Weighted cluster bounds for the t–J–V model on the breathing kagome lattice at n = 1/3

Spin-½ electrons move on an infinite two-dimensional lattice with sites A, B and C in each cell, and the operators c are projected so that no site is doubly occupied. Each cell's bonds, with the far end's cell offset in brackets, are of two types:
  α (up triangles): A–B, A–C, B–C, with t = 1, V = 3, J = 0.4
  β (down triangles): B–A(1,0), C–A(0,1), B–C(1,−1), with t = 0.7, V = 2.1, J = 0.2
Each site has four bonds.

  H = Σ_bonds [−t T_ij + V n_i n_j + J(S_i·S_j − (1/4) n_i n_j)],

with T_ij = Σ_σ (c†_iσ c_jσ + h.c.), n_i = n_i↑ + n_i↓ and S_i the spin at i. There are n = 1/3 electrons per site, or 1 per cell, and e is the ground-state energy per site. How well do clusters of 2 to 10 sites bound e from below?

Bounds are rounded outwards (lower ones down, upper ones up), and a tiny safety margin can shift even round values. Unless stated otherwise, gaps and percentages come from the printed numbers.

Single bonds. Sharing each site's terms equally among its bonds writes H − μ Σ n_i, with μ = −2.8, as a sum of two-site operators h.
  α, 3 per cell: h = −T_12 + 0.4 S_1·S_2 + 2.9 n_1 n_2 + 0.7(n_1 + n_2). With N = 0 to 2 electrons the lowest levels are 0, −0.3 and 4.
  β, 3 per cell: h = −0.7 T_12 + 0.2 S_1·S_2 + 2.05 n_1 n_2 + 0.7(n_1 + n_2). The levels are 0, 0 and 3.3.
A cell has ⟨Σ n_i⟩ = 1, so e ≥ [3 × (−0.3) + 3 × (0) − 2.8]/3 ≥ −1.2334.

Upper bounds come from trial states. Uncorrelated sites, filled at random, have energy 0.55. A Fermi sea with one fixed spin direction on each site (a net spin of 0.17 per site) gives e ≤ −0.4828. Separate strips holding 8/9 of the bonds, in matrix-product states of bond dimension 120, give e ≤ −0.5041. A gap is the distance from a lower bound to −0.5041, relative to the energy 0.55 + 0.5041 = 1.0541 gained over the uncorrelated sites.

Anderson's clusters. Averaging a ground state over the lattice's symmetries keeps its energy and gives equivalent terms equal means. All sites are equivalent. So if a cluster operator h has the same total coefficient, for each type of term, as one cell of H − μ Σ n_i, then 3e − μ = ⟨h⟩, which is at least the lowest level λ of h over all sectors of particle number and Sᶻ. Each bound has its own best μ, and a cluster's means refer to a mixture of the lowest states of h with the right density. The table gives the lower bound on e when each total is shared equally, and when the shares are optimized. Sites are named by position, so B10 is site B of cell (1,0).
row | sites | shape | bonds | largest sector | equal weights | optimized | gap | seconds
(a) | A01 B01 C10 | path | 1α 1β | 6 | −1.2207 | −1.1334 | 60% | <0.1
(b) | A00 B00 C00 A01 | triangle, one dangling site | 3α 1β | 12 | −0.8832 | −0.8178 | 30% | <0.1
(c) | A01 B01 C01 C10 A11 | two triangles | 3α 3β | 30 | −0.8119 | −0.6845 | 17% | 0.1
(d) | A00 B00 C00 A01 B01 C01 | two triangles | 6α 1β | 90 | −0.8655 | −0.7637 | 25% | 0.1
(e) | A01 B01 C01 A10 C10 A11 | two triangles, one dangling site | 4α 3β | 90 | −0.8281 | −0.6840 | 17% | 0.2
(f) | A01 B01 C01 A10 B10 C10 A11 | three triangles | 6α 3β | 210 | −0.7352 | −0.6422 | 13% | 0.2
(g) | A00 B00 C00 A01 B01 C01 A10 C10 | two triangles, 6-ring | 7α 3β | 560 | −0.7231 | −0.6897 | 18% | 0.6
(h) | A01 B01 C01 A10 B10 C10 A11 B11 | three triangles, one dangling site | 7α 3β | 560 | −0.7201 | −0.6248 | 11% | 0.4
(i) | A00 B00 C00 A01 B01 C01 A10 B10 C10 | three triangles, 6-ring | 9α 3β | 1680 | −0.7155 | −0.6790 | 17% | 0.6
(j) | A01 B01 C01 A10 B10 C10 A11 B11 C11 | four triangles | 9α 3β | 1680 | −0.7153 | −0.6016 | 9.2% | 0.7
(k) | A01 B01 C01 A02 B02 C02 C10 A11 B11 C11 | four triangles, 6-ring | 9α 5β | 4200 | −0.6763 | −0.6048 | 9.6% | 6
(l) | A01 B01 C01 A02 B02 C10 A11 B11 C11 A12 | four triangles, 6-ring | 7α 7β | 4200 | −0.6887 | −0.6009 | 9.2% | 20
With equal weights (d) and (e) each lose to some smaller cluster. Optimized, (f) with 7 sites beats every equal-weight row.

Number the sites as listed, from 1. Row (a) has bonds α 12, β 23. Its optimized weights, at μ = 0, round to
  h = −3 T_12 − 2.1 T_23 + 1.2 S_1·S_2 + 0.6 S_2·S_3 + 8.7 n_1 n_2 + 6.15 n_2 n_3 − 0.4 n_1 + 1.7 n_2 − 1.3 n_3.
With 0, 1, 2, … electrons the lowest levels are about 0.00, −3.400, −3.05, 13.88. The proved minimum gives e ≥ −3.4001/3 ≥ −1.1334.

Row (b) has bonds α 12 13 23, β 34. Its optimized weights, at μ = 0.89, round to
  h = 0.29 T_12 − 3.29(T_13 + T_23)/2 − 2.1 T_34 + 1.2(S_1·S_3 + S_2·S_3)/2 + 0.6 S_3·S_4 + 3.05 n_1 n_2 + 5.65(n_1 n_3 + n_2 n_3)/2 + 6.15 n_3 n_4 − 3.1(n_1 + n_2)/2 + 0.68 n_3 − 0.25 n_4.
The levels are about 0.00, −3.343, −3.344, −1.52, 11.43. The proved minimum gives e ≥ [−3.3442 + 0.89]/3 ≥ −0.8181. A separate certificate, not shown, has less rounded coefficients, and its own minimum over all particle numbers gives −0.8178.

Row (c) has bonds α 12 13 23, β 24 25 45. Its optimized weights, at μ = 1.07, round to
  h = −3.63(T_12 + T_23)/2 + 0.63 T_13 − 2.43(T_24 + T_25)/2 + 0.33 T_45 + 1.16(S_1·S_2 + S_2·S_3)/2 + 0.04 S_1·S_3 + 0.51(S_2·S_4 + S_2·S_5)/2 + 0.09 S_4·S_5 + 5.8(n_1 n_2 + n_2 n_3)/2 + 2.9 n_1 n_3 + 5.41(n_2 n_4 + n_2 n_5)/2 + 0.74 n_4 n_5 − 2.35(n_1 + n_3)/2 + 0.5 n_2 − 1.36(n_4 + n_5)/2.
The levels are about 0.00, −3.122, −3.125, −3.115, −1.27, 11.00. The proved minimum gives e ≥ [−3.1246 + 1.07]/3 ≥ −0.6849. A separate certificate with less rounded coefficients gives −0.6845.

Row (j) has bonds α 12 13 23 45 46 56 78 79 89, β 26 27 67. In its certificate, at μ = 0.8, h is the sum over rows of the coefficient times the average of the operators.
operators | equal share | mean at equal shares (uncertified) | optimized coefficient, rounded
T_ij on α bonds, total −3:
  T_12, T_23, T_46, T_56, T_78, T_79 | 2/3 | 0.46 | −3.58
  T_13, T_45, T_89 | 1/3 | 0.73 | 0.58
S_i·S_j on α bonds, total 1.2:
  S_1·S_2, S_2·S_3, S_4·S_6, S_5·S_6, S_7·S_8, S_7·S_9 | 2/3 | −0.01 | 1.64
  S_1·S_3, S_4·S_5, S_8·S_9 | 1/3 | −0.001 | −0.44
n_i n_j on α bonds, total 8.7:
  n_1 n_2, n_2 n_3, n_4 n_6, n_5 n_6, n_7 n_8, n_7 n_9 | 2/3 | 0.03 | 8.34
  n_1 n_3, n_4 n_5, n_8 n_9 | 1/3 | 0.001 | 0.36
n_i, total −2.4:
  n_1, n_3, n_4, n_5, n_8, n_9 | 2/3 | 0.37 | −1.16
  n_2, n_6, n_7 | 1/3 | 0.27 | −1.24
The terms that leave no choice add −2.1(T_26 + T_27 + T_67)/3 + 0.6(S_2·S_6 + S_2·S_7 + S_6·S_7)/3 + 6.15(n_2 n_6 + n_2 n_7 + n_6 n_7)/3.
The levels are about 0.00, −2.15, −2.604, −2.605, −2.605, −2.54, −2.37, −0.51, 4.07, 11.48. The proved minimum gives e ≥ [−2.6048 + 0.8]/3 = −0.6016. Equal weights let ⟨T_13⟩ exceed ⟨T_12⟩ by 0.27, and the optimum brings both to about 0.55.

Reweighting (j) gains 0.1137, or 54% of its gap at equal weights. By the unrounded bounds of separate runs, reweighting only T_ij gives 90% of that gain, only n_i n_j gives 29%, only n_i gives 21% and only S_i·S_j gives 5%. Reweighting all but T_ij gives 64%, all but n_i n_j gives 92%, all but n_i gives 98% and all but S_i·S_j gives 99%.

The gap 0.0975 of (j) splits among the terms of H by the difference of their uncertified means:
term | coefficient per site | mean in the bound | in the best trial state | part of the gap
T_ij on α bonds | −1 | 0.553 | 0.618 | −0.065
T_ij on β bonds | −0.7 | 0.338 | 0.118 | 0.154
S_i·S_j on α bonds | 0.4 | −0.008 | −0.002 | 0.002
n_i n_j on α bonds | 2.9 | 0.024 | 0.008 | −0.046
S_i·S_j on β bonds | 0.2 | −0.022 | −0.013 | 0.002
n_i n_j on β bonds | 2.05 | 0.061 | 0.086 | 0.051

Result: −0.6009 ≤ e ≤ −0.5041, a gap of 9.2%. The lower bound comes from row (l), by a separate certificate that is not shown. The best mean-field energy found, −0.4828, is too high by 0.0213 to 0.1181.